A wire network of nine cells at flux 1/12 per square

· · 1 ·
· · 2 3
4 5 6 7
8 · 9 ·

Equal digits mark the unit squares of one cell, and thin wires follow the cells' outlines. With f = 1/12 flux quanta per square, bound the lowest eigenvalue λ of (−i d/ds − a)², where a is the vector potential along a wire and junctions are Kirchhoff. In a superconductor, λ sets the Little–Parks shift of Tc.

Bounds are rounded outwards (lower ones down, upper ones up). Percentages come from the printed bounds.

From the picture's lower left corner, the junctions are at A(2, 3), B(3, 3), C(1, 2), D(2, 2), E(3, 2), F(4, 2), G(0, 1), H(1, 1), I(2, 1), J(3, 1). A ring of length P whose flux is δ from an integer costs at least (2πδ/P)². Share out each wire's kinetic energy among rings:

cells enclosed | wires | P | flux | level | share | share×level ≥
1 | AB AB′ | 4 | 1/12 | π²/576 | 1/6 | 0.0028
3 | BE BF EF | 4 | 1/12 | π²/576 | 1/3 | 0.0057
4 | CG CH GH | 4 | 1/12 | π²/576 | 1/6 | 0.0028
8 | GH GH′ | 4 | 1/12 | π²/576 | 1/2 | 0.0085
4, 8 | CG CH GH′ | 6 | 1/6 | π²/324 | 1/6 | 0.0050
6, 9 | DE DI EJ IJ′ | 6 | 1/6 | π²/324 | 1 | 0.0304
1, 2, 3, 5, 6, 7 | AB′ AD BF CD CH FJ HI IJ | 12 | 1/2 | π²/144 | 1/3 | 0.0228
1, 2, 4, 5, 6, 7 | AB′ AD BE CD CG EF FJ GH HI IJ | 14 | 1/2 | π²/196 | 1/6 | 0.0083
2, 3, 4, 5, 6, 7 | AB AD BF CD CG FJ GH HI IJ | 12 | 1/2 | π²/144 | 1/6 | 0.0114
2, 4, 5, 6, 7, 8 | AB AD BE CD CG EF FJ GH′ HI IJ | 14 | 1/2 | π²/196 | 1/3 | 0.0167

No wire's shares may exceed 1 in all, and each wire collects share×level from every ring through it. The phase θ is for later.

wire | cells beside it | ℓ | θ = 2πf∫x dy | share used | cost per probability
AB | 1, 2 | 1 | 0 | 2/3 | 0.0028 + 0.0114 + 0.0167 = 0.0309
AB′ | 1 | 3 | −π/6 | 2/3 | 0.0028 + 0.0228 + 0.0083 = 0.0339
AD | 2 | 1 | −π/3 | 1 | 0.0228 + 0.0083 + 0.0114 + 0.0167 = 0.0592
BE | 2, 3 | 1 | −π/2 | 5/6 | 0.0057 + 0.0083 + 0.0167 = 0.0307
BF | 3 | 2 | −2π/3 | 5/6 | 0.0057 + 0.0228 + 0.0114 = 0.0399
CD | 5 | 1 | 0 | 1 | 0.0228 + 0.0083 + 0.0114 + 0.0167 = 0.0592
CG | 4 | 2 | 0 | 1 | 0.0028 + 0.0050 + 0.0083 + 0.0114 + 0.0167 = 0.0442
CH | 4, 5 | 1 | −π/6 | 2/3 | 0.0028 + 0.0050 + 0.0228 = 0.0306
DE | 2, 6 | 1 | 0 | 1 | 0.0304
DI | 5, 6 | 1 | −π/3 | 1 | 0.0304
EF | 3, 7 | 1 | 0 | 5/6 | 0.0057 + 0.0083 + 0.0167 = 0.0307
EJ | 6, 7 | 1 | −π/2 | 1 | 0.0304
FJ | 7 | 2 | −2π/3 | 1 | 0.0228 + 0.0083 + 0.0114 + 0.0167 = 0.0592
GH | 4, 8 | 1 | 0 | 1 | 0.0028 + 0.0085 + 0.0083 + 0.0114 = 0.0310
GH′ | 8 | 3 | π/6 | 1 | 0.0085 + 0.0050 + 0.0167 = 0.0302
HI | 5 | 1 | 0 | 1 | 0.0228 + 0.0083 + 0.0114 + 0.0167 = 0.0592
IJ | 6, 9 | 1 | 0 | 1 | 0.0228 + 0.0083 + 0.0114 + 0.0167 = 0.0592
IJ′ | 9 | 3 | π/6 | 1 | 0.0304

The cheapest wire bounds the whole, so λ ≥ 0.0302, set by GH′. From above, London's trial state has constant modulus. If its phase winds (0, 0, 0, 0, 0, 0, 0, 0, 0) times around the cells, its loop currents 2πj obey Kirchhoff's equations, with lengths as resistances and winding − flux as the source:

4j₁ − j₂ = −1/12
−j₁ + 4j₂ − j₃ − j₆ = −1/12
−j₂ + 4j₃ − j₇ = −1/12
4j₄ − j₅ − j₈ = −1/12
−j₄ + 4j₅ − j₆ = −1/12
−j₂ − j₅ + 4j₆ − j₇ − j₉ = −1/12
−j₃ − j₆ + 4j₇ = −1/12
−j₄ + 4j₈ = −1/12
−j₆ + 4j₉ = −1/12

Thus j ≈ (−0.0357, −0.0593, −0.0483, −0.0407, −0.0485, −0.0700, −0.0504, −0.0310, −0.0383), and Σj×(right side) ≈ 0.03518. Times 4π², over the total length 27, this gives λ ≤ 0.05144. The windings (0, 0, 0, 0, 0, 0, 0, 0, 1) give the next-lowest value, 0.3366.

Solving on each wire gives an exact count. The levels below k² number Σ⌊kℓ/π⌋ plus the negative pivots of the Hermitian matrix with diagonal Σ cot kℓ and off-diagonals −Σexp(iθ)/sin kℓ.

Here every kℓ is below π, so only the pivots count.

k | pivots, A to J | count
0.2256 | 9.96, 8.52, 10.8, 12.7, 12.6, 5.21, 7.08, 5.49, 6.70, 0.00021 | 0
0.2257 | 9.95, 8.51, 10.8, 12.7, 12.6, 5.21, 7.08, 5.49, 6.69, −0.0055 | 1

The count gives 0.050895 ≤ λ ≤ 0.050941. The rings reach 59% of that upper bound, and London's exceeds it by 0.98%.

The three methods at this and other fields:

flux f | rings' bound, best shares | λ | London's bound | windings
1/20 | 0.0116 | 0.0184 to 0.0185 | 0.0186 | (0, 0, 0, 0, 0, 0, 0, 0, 0)
1/12 | 0.0311 | 0.050895 to 0.050941 | 0.0515 | (0, 0, 0, 0, 0, 0, 0, 0, 0)
1/10 | 0.0417 | 0.0728 to 0.0729 | 0.0741 | (0, 0, 0, 0, 0, 0, 0, 0, 0)
1/5 | 0.115 | 0.225 to 0.226 | 0.297 | (0, 0, 0, 0, 0, 0, 0, 0, 0)
3/10 | 0.177 | 0.376 to 0.377 | 0.437 | (0, 0, 0, 0, 0, 1, 0, 0, 0)
2/5 | 0.222 | 0.442 to 0.443 | 0.545 | (0, 0, 1, 1, 0, 1, 0, 0, 0)
1/2 | 0.348 | 0.479 to 0.480 | 0.574 | (0, 1, 0, 0, 1, 0, 1, 1, 1)